Two-dimensional He in a trap: a lower bound from the local energy, built term by term

Electrons 1 and 2 move in the xy plane around a fixed nucleus of charge 2. Their distances from it are a and b, and from each other u, and ∇ acts on the coordinates of both. A harmonic trap of frequency 30 pulls both towards the nucleus. E is the ground-state energy. In atomic units
  H = −∇²/2 + V, with V = −2/a − 2/b + 1/u + 450a² + 450b².
A large variational calculation gives E ≈ 22.8321 (computed). The task is to prove a lower bound without a basis set.

Use Hylleraas's coordinates s = a + b, t = a − b and u. Let p = ab, and let c = (a² + b² − u²)/(2ab) be the cosine of the angle at the nucleus. So V = 1/u − 2s/p + 225s² + 225t², and the configurations are |t| ≤ u ≤ s. The lowest state is unique and has no nodes, so it is a function of s, t and u that is even in t. With Δ = ∇²,
  |∇s|² = 2, |∇t|² = 2, |∇u|² = 2, ∇s·∇t = 0, ∇s·∇u = s(1 − c)/u, ∇t·∇u = t(1 + c)/u, Δs = s/p, Δt = −t/p, Δu = 2/u.

The local energy of φ = exp(−S) is
  W = Hφ/φ = V + ΔS/2 − |∇S|²/2.
For any state ψ of this form, integration by parts gives ⟨ψ|H − W|ψ⟩ = ∫|∇ψ − ψ∇φ/φ|²/2 ≥ 0, so E ≥ inf W (Barta's inequality). Here S must be finite inside the region. It may have cusps, but no kink across a surface, which would add a delta function to W. W is concave in the coefficients of S, so optimizing them is a convex problem with one constraint for each configuration, and only a few constraints are active. Adding a multiple of f to S changes W at the rate Δf/2 − ∇S·∇f. It can raise the best bound by at most its coefficient times the sum of these rates, weighted by the active constraints' Lagrange multipliers. Limits are for ε → 0⁺. Where W diverges, the constraint is that its leading coefficient is not negative, and the rates are those of that coefficient. The rates use the printed coefficients. Multipliers and optimized values are only computed. The multipliers add up to 1, apart from those where W diverges, and negligible ones are left out. “Proved” means that W ≥ the bound, with its denominators cleared, was verified rigorously for all configurations by Bernstein subdivision. Proved bounds are rounded down, and the gaps and their percentages come from the bounds and E as printed.

Start with S = αs + βu + γ(a² + b²), for which
  W = (β + 1)/u + 4γ − β² + (α − 4)s/(2p) + 225s² + 225t² − (α + γa + γb)² − (γa − γb)² − βs(1 − c)(α + γa + γb)/u − βt(1 + c)(γa − γb)/u.
With γ = 9.5, β = −0.5 and α = 4, E ≥ 17.8 is proved, which leaves a gap of 5.0 to the computed E.
At the optimum, the active constraints are:
  (1) s = 0.302, t = 0, u = 0.159 (64° apart as seen from the nucleus): multiplier 1
  (2) s = 0.2 + ε, t = 0.2, u = 0.2 (electron 2 at the nucleus, in line on the same side of the nucleus): εW → α − 4, multiplier 6.6
Constraint (1) lies on t = 0, where
  W = −β²(s² − u²)/s² + 2(α − 4)/s + (β + 1)/u + 4γ + 225s² − (α + βu/s + γs)².

Each new term comes from a scan of simple ones, with constants sized from the variational wave function. Every candidate in turn is added, with all the coefficients roughly optimized, and one is picked by how much of the gap it closes, with a penalty for a long Δf. The other candidates shown are sampled afterwards, favouring those that gain, but leaving out any that beat it or nearly tie. Pairs of the candidates shown are tried too, though some may be skipped. A pair is kept only if it looks clearly better than those tried that include the term picked and have no tiny coefficient. The search also tries dropping a term that it added earlier, or changing any constant in it. These tries are reported only when they are adopted.

Round 1. About 110 candidates are tried for a term δf, including these:
  f = t²/(0.3 + s)³, Δf = 4/(0.3 + s)³ − 2t²/(p(0.3 + s)³) − 3st²/(p(0.3 + s)⁴) + 24t²/(0.3 + s)⁵.
  f = ln(0.1 + s² + t²), Δf = 160(1 + 5s² + 5t²)/(1 + 10s² + 10t²)².
  f = ln(0.1 + a²) + ln(0.1 + b²), Δf = 4/(0.1 + a²) − 4a²/(0.1 + a²)² + 4/(0.1 + b²) − 4b²/(0.1 + b²)².
  f = t²/(1 + s)³, Δf = 4/(1 + s)³ − 2t²/(p(1 + s)³) − 3st²/(p(1 + s)⁴) + 24t²/(1 + s)⁵.
  f = t²/(s + u), Δf = 4/(s + u) − 2t²/(p(s + u)) − 2t²(3 + 2c)/(u(s + u)²) − st²/(p(s + u)²) + 4st²(1 − c)/(u(s + u)³) + 8t²/(s + u)³.
  f = t²/(1 + s)², Δf = 4/(1 + s)² − 2t²/(p(1 + s)²) − 2st²/(p(1 + s)³) + 12t²/(1 + s)⁴.
With all the coefficients optimized again:
  f | rates at (1), (2) | weighted sum | best δ | bound
  t²/(0.3 + s)³ | 9.2, −5.1 | −24 | no gain (meaning under about 1% of what is left to gain)
  ln(0.1 + s² + t²) | −9.9, 0 | −9.9 | −0.21 | 19.9
  ln(0.1 + a²) + ln(0.1 + b²) | −6.0, 0 | −6 | −0.50 | 20.2
  t²/(1 + s)³ | 0.91, −0.29 | −1.0 | no gain
  t²/(s + u) | 4.3, −1.3 | −4.3 | −0.15 | 18.4
  t²/(1 + s)² | 1.2, −0.32 | −0.91 | no gain
Keep ln(0.1 + a²) + ln(0.1 + b²), so that S = αs + βu + γ(a² + b²) + δ(ln(0.1 + a²) + ln(0.1 + b²)).
With δ = −0.5, γ = 13.5, β = −0.37 and α = 4, E ≥ 20 is proved, which leaves a gap of 2.8.
At the optimum, the active constraints are:
  (1) s = 0.293, t = 0.171, u = 0.171 (in line on the same side of the nucleus): multiplier 0.57
  (2) s = 0.223, t = 0.002, u = 0.182 (109° apart as seen from the nucleus): multiplier 0.4
  (3) s = 0.53, t = 0.35, u = 0.35 (in line on the same side of the nucleus): multiplier 0.03
  (4) s = 0.2 + ε, t = 0.2, u = 0.2 (electron 2 at the nucleus, in line on the same side of the nucleus): εW → α − 4, multiplier 3.4

Round 2. About 100 candidates are tried for a term ηf, including these:
  f = t²/(0.05 + u)², Δf = 4/(0.05 + u)² − 2t²/(p(0.05 + u)²) − 4t²(3 + 2c)/(u(0.05 + u)³) + 12t²/(0.05 + u)⁴.
  f = a²/(0.05 + a) + b²/(0.05 + b), Δf = 4/(0.05 + a) − 5a/(0.05 + a)² + 2a²/(0.05 + a)³ + 4/(0.05 + b) − 5b/(0.05 + b)² + 2b²/(0.05 + b)³.
  f = ln(0.2 + u), Δf = 2/(u(0.2 + u)) − 2/(0.2 + u)².
  f = t²/s, Δf = 4/s + 4t²/s³ − 3t²/(sp).
With all the coefficients optimized again:
  f | rates at (1), (2), (3), (4) | weighted sum | best η | bound
  t²/(0.05 + u)² | −91, 37, −37, −6.4 | −60 | −0.0035 | 20.23
  a²/(0.05 + a) + b²/(0.05 + b) | −1.9, −1.0, −12, 0 | −1.8 | −0.056 | 20.22
  ln(0.2 + u) | 0.53, −16, −13, 0 | −6.5 | −0.23 | 21.37
  t²/s | −0.17, 9.0, −5.2, −3 | −6.9 | −0.082 | 20.63
Keep ln(0.2 + u), so that S = αs + βu + γ(a² + b²) + δ(ln(0.1 + a²) + ln(0.1 + b²)) + η ln(0.2 + u).
With η = −0.23, δ = −0.46, γ = 13.3, β = 0.16 and α = 4, E ≥ 21.34 is proved, which leaves a gap of 1.5.
At the optimum, the active constraints are:
  (1) s = 0.229, t = 0.112, u = 0.112 (in line on the same side of the nucleus): multiplier 0.55
  (2) s = 0.286, t = 0, u = 0.286 (in line on opposite sides of the nucleus): multiplier 0.39
  (3) s = 0.58, t = 0.35, u = 0.58 (in line on opposite sides of the nucleus): multiplier 0.06
  (4) s = 0.2 + ε, t = 0.2, u = 0.2 (electron 2 at the nucleus, in line on the same side of the nucleus): εW → α − 4, multiplier 3.7
  (5) s = 0.2 + ε, t = 0, u = ε (electrons 1 and 2 together): εW → β + 5η + 1, multiplier 0.53
Constraint (2) lies on s = u, t = 0, where
  W = (2α + β − 7)/u + 4γ + 225u² + 4δ/(0.1 + 0.25u²) − δu²/(0.1 + 0.25u²)² + η/(u(0.2 + u)) − η/(0.2 + u)² − (α + β + γu + δu/(0.1 + 0.25u²) + η/(0.2 + u))².

Round 3. About 100 candidates are tried for a term ζf, including these:
  f = u³/s, Δf = 6u(2 + c)/s + 4u³/s³ − u³/(sp).
  f = ln(0.03 + a²) + ln(0.03 + b²), Δf = 4/(0.03 + a²) − 4a²/(0.03 + a²)² + 4/(0.03 + b²) − 4b²/(0.03 + b²)².
  f = t²/(0.02 + u²), Δf = 4/(0.02 + u²) − 2t²/(p(0.02 + u²)) − 8t²(2 + c)/(0.02 + u²)² + 16t²u²/(0.02 + u²)³.
  f = ln(0.03 + s² + t²), Δf = 1600(3 + 50s² + 50t²)/(3 + 100s² + 100t²)².
  f = t⁴/(0.3 + s)³, Δf = 24t²/(0.3 + s)³ − 4t⁴/(p(0.3 + s)³) − 3st⁴/(p(0.3 + s)⁴) + 24t⁴/(0.3 + s)⁵.
  f = ln(0.05 + a) + ln(0.05 + b), Δf = 1/(a(0.05 + a)) − 1/(0.05 + a)² + 1/(b(0.05 + b)) − 1/(0.05 + b)².
  f = st²/(s² + t²), Δf = 4s(s⁴ − 7s²t² + 4t⁴)/((s² + t²)²(s² − t²)).
With all the coefficients optimized again:
  f | rates at (1), (2), (3), (4), (5) | weighted sum | best ζ | bound
  u³/s | 4.5, −4.3, −22, −0.2, 0 | −1.3 | no gain
  ln(0.03 + a²) + ln(0.03 + b²) | 12, −25, −55, 0, 0 | −6.5 | −0.034 | 21.50
  t²/(0.02 + u²) | −88, 20, 8.5, −6.7, 0 | −65 | −0.0088 | 21.52
  ln(0.03 + s² + t²) | −6.8, −20, −54, 0, 0 | −15 | −0.028 | 21.69
  t⁴/(0.3 + s)³ | 0.81, 0, 0.60, −0.33, 0 | −0.74 | no gain
  ln(0.05 + a) + ln(0.05 + b) | −43, −57, −57, 20, 0 | 25 | 0.0058 | 21.47
  st²/(s² + t²) | −2.6, 7.0, −6.1, −0.5, 0 | −0.92 | no gain
Some of their pairs, including the one that looked best, as ζf + κg:
  f | g | best ζ, κ | bound
  t²/(0.02 + u²) | ln(0.05 + a) + ln(0.05 + b) | −0.015, 0.021 | 22.15
  ln(0.03 + s² + t²) | st²/(s² + t²) | −0.033, −0.032 | 21.72
  t²/(0.02 + u²) | ln(0.03 + s² + t²) | −0.0067, −0.031 | 21.84
  t²/(0.02 + u²) | st²/(s² + t²) | −0.013, 0.076 | 21.66
Keep t²/(0.02 + u²) and ln(0.05 + a) + ln(0.05 + b), so that S = αs + βu + γ(a² + b²) + δ(ln(0.1 + a²) + ln(0.1 + b²)) + η ln(0.2 + u) + ζt²/(0.02 + u²) + κ(ln(0.05 + a) + ln(0.05 + b)).
With κ = 0.02, ζ = −0.014, η = −0.19, δ = −0.33, γ = 13.26, β = 0.03 and α = 3.6, E ≥ 22.13 is proved, which leaves a gap of 0.70.
At the optimum, the active constraints are:
  (1) s = 0.276, t = 0.002, u = 0.156 (69° apart as seen from the nucleus): multiplier 0.35
  (2) s = 0.305, t = 0, u = 0.305 (in line on opposite sides of the nucleus): multiplier 0.31
  (3) s = 0.097, t = 0.049, u = 0.049 (in line on the same side of the nucleus): multiplier 0.17
  (4) s = 0.375, t = 0.31, u = 0.31 (in line on the same side of the nucleus): multiplier 0.17
  (5) s = ε + ε², t = ε, u = ε (both at the nucleus, in line on the same side of the nucleus): ε²W → α + 20κ − 4, multiplier 0.72

Round 4. About 90 candidates are tried for a term νf, including these:
  f = t²u/s², Δf = 2t²(1 + 4c)/(s²u) + 4u/s² + 12t²u/s⁴ − 4t²u/(s²p).
  f = su, Δf = 2s(2 − c)/u + su/p.
  f = t²/(0.05 + u), Δf = 4/(0.05 + u) − 2t²/(p(0.05 + u)) − 2t²(3 + 2c)/(u(0.05 + u)²) + 4t²/(0.05 + u)³.
  f = s²/(0.1 + s), Δf = 4/(0.1 + s) + 2s²/(p(0.1 + s)) − 8s/(0.1 + s)² − s³/(p(0.1 + s)²) + 4s²/(0.1 + s)³.
  f = t⁴/(1 + s)³, Δf = 24t²/(1 + s)³ − 4t⁴/(p(1 + s)³) − 3st⁴/(p(1 + s)⁴) + 24t⁴/(1 + s)⁵.
  f = t²/(0.1 + s)³, Δf = 4/(0.1 + s)³ − 2t²/(p(0.1 + s)³) − 3st²/(p(0.1 + s)⁴) + 24t²/(0.1 + s)⁵.
  f = u²/(0.1 + s)³, Δf = 8/(0.1 + s)³ − 12s(1 − c)/(0.1 + s)⁴ − 3su²/(p(0.1 + s)⁴) + 24u²/(0.1 + s)⁵.
With all the coefficients optimized again:
  f | rates at (1), (2), (3), (4), (5) | weighted sum | best ν | bound
  t²u/s² | 4.1, 6.6, 33, −8.6, −4 | 4.7 | 0.011 | 22.18
  su | 0.28, −3.0, 2.9, −1.0, 0 | −0.51 | no gain
  t²/(0.05 + u) | 9.7, 5.6, −13, −33, 0 | −2.7 | −0.090 | 22.33
  s²/(0.1 + s) | −4.6, −5.9, 16, 0.82, 0 | −0.58 | no gain
  t⁴/(1 + s)³ | 0.000023, 0, 0.017, −0.47, 0 | −0.077 | −0.44 | 22.17
  t²/(0.1 + s)³ | 38, 30, 100, −55, 0 | 30 | 0.0033 | 22.19
  u²/(0.1 + s)³ | 43, −26, 540, 44, 0 | 110 | 0.0030 | 22.35
Keep u²/(0.1 + s)³, so that S = αs + βu + γ(a² + b²) + δ(ln(0.1 + a²) + ln(0.1 + b²)) + η ln(0.2 + u) + ζt²/(0.02 + u²) + κ(ln(0.05 + a) + ln(0.05 + b)) + νu²/(0.1 + s)³.
With ν = 0.003, κ = 0.026, ζ = −0.017, η = −0.2, δ = −0.3, γ = 13.2, β = 0.0346 and α = 3.492, E ≥ 22.33 is proved, which leaves a gap of 0.50.
At the optimum, the active constraints are:
  (1) s = 0.27, t = 0, u = 0.27 (in line on opposite sides of the nucleus): multiplier 0.36
  (2) s = 0.265, t = 0, u = 0.096 (42° apart as seen from the nucleus): multiplier 0.27
  (3) s = 0.354, t = 0.314, u = 0.316 (25° apart as seen from the nucleus): multiplier 0.19
  (4) s = 0.178, t = 0.042, u = 0.042 (in line on the same side of the nucleus): multiplier 0.1
  (5) s = 0.254, t = 0.208, u = 0.254 (in line on opposite sides of the nucleus): multiplier 0.08

Round 5. About 14 candidates are tried for a term τf, including these:
  f = s², Δf = 4 + 2s²/p.
  f = u/(0.1 + s)², Δf = 2/(u(0.1 + s)²) − 4s(1 − c)/(u(0.1 + s)³) − 2su/(p(0.1 + s)³) + 12u/(0.1 + s)⁴.
  f = t²u/(0.1 + s)³, Δf = 2t²(3 + 2c)/(u(0.1 + s)³) + 4u/(0.1 + s)³ − 2t²u/(p(0.1 + s)³) + 6st²(c − 1)/(u(0.1 + s)⁴) − 3st²u/(p(0.1 + s)⁴) + 24t²u/(0.1 + s)⁵.
  f = u³/(0.1 + s)², Δf = 18u/(0.1 + s)² − 12su(1 − c)/(0.1 + s)³ − 2su³/(p(0.1 + s)³) + 12u³/(0.1 + s)⁴.
  f = t²/(0.1 + s)³.
  f = t⁴/(0.1 + s)³, Δf = 24t²/(0.1 + s)³ − 4t⁴/(p(0.1 + s)³) − 3st⁴/(p(0.1 + s)⁴) + 24t⁴/(0.1 + s)⁵.
With all the coefficients optimized again:
  f | rates at (1), (2), (3), (4), (5) | weighted sum | best τ | bound
  s² | −0.61, −0.60, 9.7, 2.3, 7.9 | 2.3 | 0.11 | 22.50
  u/(0.1 + s)² | −3.4, 75, −49, 360, −190 | 31 | 0.0010 | 22.38
  t²u/(0.1 + s)³ | 11, 3.9, −53, 14, −71 | −9.3 | −0.0053 | 22.39
  u³/(0.1 + s)² | −9.0, 5.4, 0.20, 5.0, −21 | −2.9 | −0.018 | 22.40
  t²/(0.1 + s)³ | 39, 41, −190, 97, −180 | −16 | −0.00099 | 22.37
  t⁴/(0.1 + s)³ | 0, 0, −28, 0.98, −7.7 | −5.8 | −0.023 | 22.42
Keep s², so that S = αs + βu + γ(a² + b²) + δ(ln(0.1 + a²) + ln(0.1 + b²)) + η ln(0.2 + u) + ζt²/(0.02 + u²) + κ(ln(0.05 + a) + ln(0.05 + b)) + νu²/(0.1 + s)³ + τs².
With τ = 0.1, ν = 0.003, κ = 0.028, ζ = −0.015, η = −0.196, δ = −0.3, γ = 13.22, β = 0.021 and α = 3.443, E ≥ 22.48 is proved, which leaves a gap of 0.35.

In all, S = 3.443s + 0.021u + 13.22(a² + b²) − 0.3(ln(0.1 + a²) + ln(0.1 + b²)) − 0.196 ln(0.2 + u) − 0.015t²/(0.02 + u²) + 0.028(ln(0.05 + a) + ln(0.05 + b)) + 0.003u²/(0.1 + s)³ + 0.1s²
gives E ≥ 22.48. The gap is 7.0% of the first one. Optimized, all the terms give 22.50, and leaving out one that was added earlier would give:
  without ln(0.1 + a²) + ln(0.1 + b²): 21.60
  without ln(0.2 + u): 21.09
  without t²/(0.02 + u²): 21.85
  without ln(0.05 + a) + ln(0.05 + b): 21.59
  without u²/(0.1 + s)³: 22.16